Boundary terms in a cluster bound for the Hubbard model with exchange on a chain with four-rings and four sites per cell at n = 1

Spin-½ electrons move on an infinite one-dimensional lattice with sites A, B, C and D in each cell. Each cell's bonds, with the far end's cell offset in brackets, are of four types:
  α: A–D
  β: B–D, C–D
  γ: A–A(1)
  δ: D–D(1)
Coordination numbers are 3 for A, 1 for B and C, and 5 for D.

  H = Σ_bonds [−t T_ij + J S_i·S_j] + Σ_sites (U/2) q_i²,

with T_ij = Σ_σ (c†_iσ c_jσ + h.c.), q_i = n_i − 1 and S_i the spin at i. Here t = 1, J = 0.5 and U = 8. There is n = 1 electron per site, and e is the ground-state energy per site.

Take the cluster A0 D0 A1 B1 D1 A2, with sites numbered 1 to 6 in that order. Sites are named by position, so B1 is site B of cell 1. Which equalities between the means of equivalent operators raise its lower bound on e most, starting from equal weights?

Bounds are rounded outwards (lower ones down, upper ones up). Gaps and percentages come from the printed numbers.

Averaging a ground state over the lattice's symmetries keeps its energy and gives equivalent terms equal means. The equivalent sites are B ~ C. So if a cluster operator h has the same total coefficient, for each type of term, as one cell of H, then 4e = ⟨h⟩, which is at least the lowest level λ of h over all sectors of particle number and Sᶻ. Particle–hole symmetry makes a chemical potential unnecessary. A cluster's means refer to the lowest state of h, or to a mixture if there are several. The cluster has the bonds α 12 35, β 45, γ 13 36, δ 25. Equal weights give
  h = −0.5(T_12 + T_13 + T_35 + T_36) − 2 T_45 − T_25 + (4/3)(q_1² + q_3² + q_6²) + 8 q_4² + 2(q_2² + q_5²) + 0.25(S_1·S_2 + S_1·S_3 + S_3·S_5 + S_3·S_6) + S_4·S_5 + 0.5 S_2·S_5,
and e ≥ −0.8730. The largest sector has 400 states. Some of the means that should agree are (uncertified)
  q_1² 0.094, q_3² 0.124, q_6² 0.084;
  q_2² 0.097, q_5² 0.140;
  T_12 0.826, T_35 0.230;
  S_1·S_2 −0.549, S_3·S_5 −0.072;
  T_13 0.550, T_36 1.032;
  S_1·S_3 −0.230, S_3·S_6 −0.581.

Upper bounds come from trial states. Uncorrelated sites, filled at random so as to minimize just the on-site terms, have energy 0. A Hartree–Fock state in a doubled cell (local spins up to 0.49, hardly any net spin) gives e ≤ −0.4365. Matrix-product states of bond dimension 16, 40 and 100 give e ≤ −0.5253, −0.5324 and −0.5340. A gap is the distance from a lower bound to −0.5340, relative to the energy 0.5340 gained over the uncorrelated sites.

If operators F and G are equivalent in the lattice, a multiple of F − G may be added to h, and the best one forces ⟨F⟩ = ⟨G⟩. We write X_ij = Σ_σ (c†_iσ c_jσ + h.c.)(n_i,−σ − ½), Y_ij = Σ_σ (c†_iσ c_jσ + h.c.)(n_i,−σ − n_j,−σ)² and S_ij = ½ c†_i σ c_j + h.c. (σ being the Pauli matrices). For the five types of operator whose means disagree most, among simple ones on up to three orbitals, imposing just the most violated relation gives
  Y_12 − Y_35, with mean 0.606: e ≥ −0.8504;
  T_12 − T_35, with mean 0.596: e ≥ −0.8536;
  Y_36 − Y_13, with mean 0.506: e ≥ −0.8657;
  T_36 − T_13, with mean 0.482: e ≥ −0.8661;
  S_3·S_5 − S_1·S_2, with mean 0.477: e ≥ −0.8153.
Each step below makes such trials and keeps the best, reoptimizing all coefficients. An arrow is a translation, and ~ another symmetry.
step | F | G | their sites | ⟨F⟩, ⟨G⟩ before | both after | lower bound | its rise as a share of the starting gap
1 | S_3·S_5 | S_1·S_2 | A1 D1 → A0 D0 | −0.072, −0.549 | −0.135 | −0.8153 | 17%
2 | q_5² T_36 | q_2² T_13 | D1 A1 A2 → D0 A0 A1 | 0.117, 0.048 | 0.076 | −0.8115 | 1.1%
3 | Y_12 | Y_35 | A0 D0 → A1 D1 | 0.398, 0.217 | 0.278 | −0.8083 | 0.9%
4 | T_13 | T_36 | A0 A1 → A1 A2 | 0.906, 0.642 | 0.761 | −0.8059 | 0.7%
5 | q_5² | q_2² | D1 → D0 | 0.147, 0.078 | 0.133 | −0.7809 | 7.4%
6 | q_3² | q_6² | A1 → A2 | 0.141, 0.067 | 0.118 | −0.7672 | 4.0%
7 | S_4·S_15 | S_4·S_56 | B1 A0 D1 ~ B1 D1 A2 | 0.124, −0.040 | 0.054 | −0.7609 | 1.9%
8 | X_15 | X_65 | A0 D1 ~ A2 D1 | 0.049, −0.032 | 0.024 | −0.7560 | 1.4%
9 | X_23 | X_51 | D0 A1 ~ D1 A0 | 0.069, 0.036 | 0.041 | −0.7549 | 0.3%
10 | q_6² | q_1² | A2 → A0 | 0.101, 0.073 | 0.094 | −0.7526 | 0.7%
11 | T_12 | T_35 | A0 D0 → A1 D1 | 0.304, 0.258 | 0.276 | −0.7512 | 0.4%
12 | X_32 | X_65 | A1 D0 → A2 D1 | 0.044, 0.014 | 0.021 | −0.7496 | 0.5%
13 | S_2·S_15 | S_5·S_23 | D0 A0 D1 ~ D1 D0 A1 | 0.013, −0.038 | −0.011 | −0.7480 | 0.5%
14 | S_1·S_23 | S_3·S_15 | A0 D0 A1 ~ A1 A0 D1 | −0.008, −0.035 | −0.027 | −0.7476 | 0.1%
15 | S_1·S_4 | S_4·S_6 | A0 B1 ~ B1 A2 | −0.111, −0.146 | −0.125 | −0.7472 | 0.1%

At step 6 the largest mismatch, 0.095 between S_4·S_15 and S_4·S_56, would have gained 0.0024, against 0.0137 for the one kept. Steps 2, 3, 7, 8, 9, 12, 13, 14 and 15 bring in operators that h did not contain. Rounded to three decimals, the final certificate adds to h
  0.369(S_3·S_5 − S_1·S_2) − 0.019(q_5² T_36 − q_2² T_13) − 0.059(Y_12 − Y_35) − 0.044(T_13 − T_36) + 2.065(q_5² − q_2²) + 2.282(q_3² − q_6²) + 0.407(S_4·S_15 − S_4·S_56) + 0.452(X_15 − X_65) + 0.344(X_23 − X_51) + 1.031(q_6² − q_1²) + 0.414(T_12 − T_35) + 0.389(X_32 − X_65) + 0.248(S_2·S_15 − S_5·S_23) + 0.131(S_1·S_23 − S_3·S_15) + 0.08(S_1·S_4 − S_4·S_6).
With 0, 1, 2, … electrons the lowest levels are about 16.00, 7.11, 1.32, −2.20, −2.92, −2.989, −2.989, −2.989, −2.92, −2.20, 1.32, 7.11, 16.00. The proved minimum gives e ≥ −2.9890/4 ≥ −0.7473. A separate certificate, not shown, has less rounded coefficients, and its own minimum over all particle numbers gives −0.7472.

Optimizing the weights of H's terms imposes 7 relations and gives −0.7593. Whole families, with P_ij = c†_i↑ c†_i↓ c_j↓ c_j↑ + h.c. and R_kij = c†_k↑ c†_k↓ (c_i↓ c_j↑ + c_j↓ c_i↑) + h.c., add to that:
family | more relations | lower bound | share of that gap closed
+ S_k·S_ij | 6 | −0.7493 | 4.4%
+ X_ij | 5 | −0.7514 | 3.5%
+ q_k² T_ij | 12 | −0.7533 | 2.7%
+ q_k² S_i·S_j | 18 | −0.7567 | 1.2%
+ T_ij | 1 | −0.7574 | 0.8%
+ Y_ij | 3 | −0.7577 | 0.7%
+ R_kij | 6 | −0.7578 | 0.7%
+ q_k T_ij | 6 | −0.7579 | 0.6%
+ P_ij | 5 | −0.7582 | 0.5%
+ q_i q_j | 5 | −0.7584 | 0.4%
+ q_i² q_j² | 5 | −0.7585 | 0.4%
+ S_i·S_j | 3 | −0.7589 | 0.2%
+ the families on up to two orbitals together | 27 | −0.7484 | 4.8%
+ the families on up to three orbitals together | 75 | −0.7446 | 6.5%
The first eight families' largest mismatches at the optimized weights are S_4·S_15 0.140 against S_4·S_56 0.005; X_51 0.057 against X_56 −0.001; q_5² T_46 −0.002 against q_5² T_14 −0.052; q_1² S_4·S_6 −0.004 against q_6² S_1·S_4 −0.015; T_46 −0.007 against T_14 −0.125; Y_46 −0.003 against Y_14 −0.075; R_456 −0.001 against R_415 −0.016; q_4 T_15 0.016 against q_4 T_56 0.001.
The last row took 10 s from a warm start, and the 15 chosen relations reach 98% of its gain over their starting point.

The gap 0.2106 of the best bound splits among the terms of H by the difference of their uncertified means:
term | coefficient per site | mean in the bound | in the best trial state | part of the gap
q_i² on A | 1 | 0.0894 | 0.0759 | −0.014
q_i² on B and C | 2 | 0.0694 | 0.0324 | −0.074
q_i² on D | 1 | 0.1251 | 0.1085 | −0.017
T_ij on α bonds | −0.25 | 0.2371 | 0.3865 | −0.037
S_i·S_j on α bonds | 0.125 | −0.1173 | −0.2280 | −0.014
T_ij on β bonds | −0.5 | 0.9358 | 0.5608 | 0.188
S_i·S_j on β bonds | 0.25 | −0.5717 | −0.3823 | 0.047
T_ij on γ bonds | −0.25 | 0.7027 | 0.5222 | 0.045
S_i·S_j on γ bonds | 0.125 | −0.4211 | −0.3504 | 0.009
T_ij on δ bonds | −0.25 | 0.6293 | 0.3432 | 0.072
S_i·S_j on δ bonds | 0.125 | −0.2196 | −0.1751 | 0.006

Result: −0.7446 ≤ e ≤ −0.5340, a gap of 39%. The lower bound comes from adding the families on up to three orbitals together, by a separate certificate that is not shown. The best mean-field energy found, −0.4365, is too high by 0.0975 to 0.3081.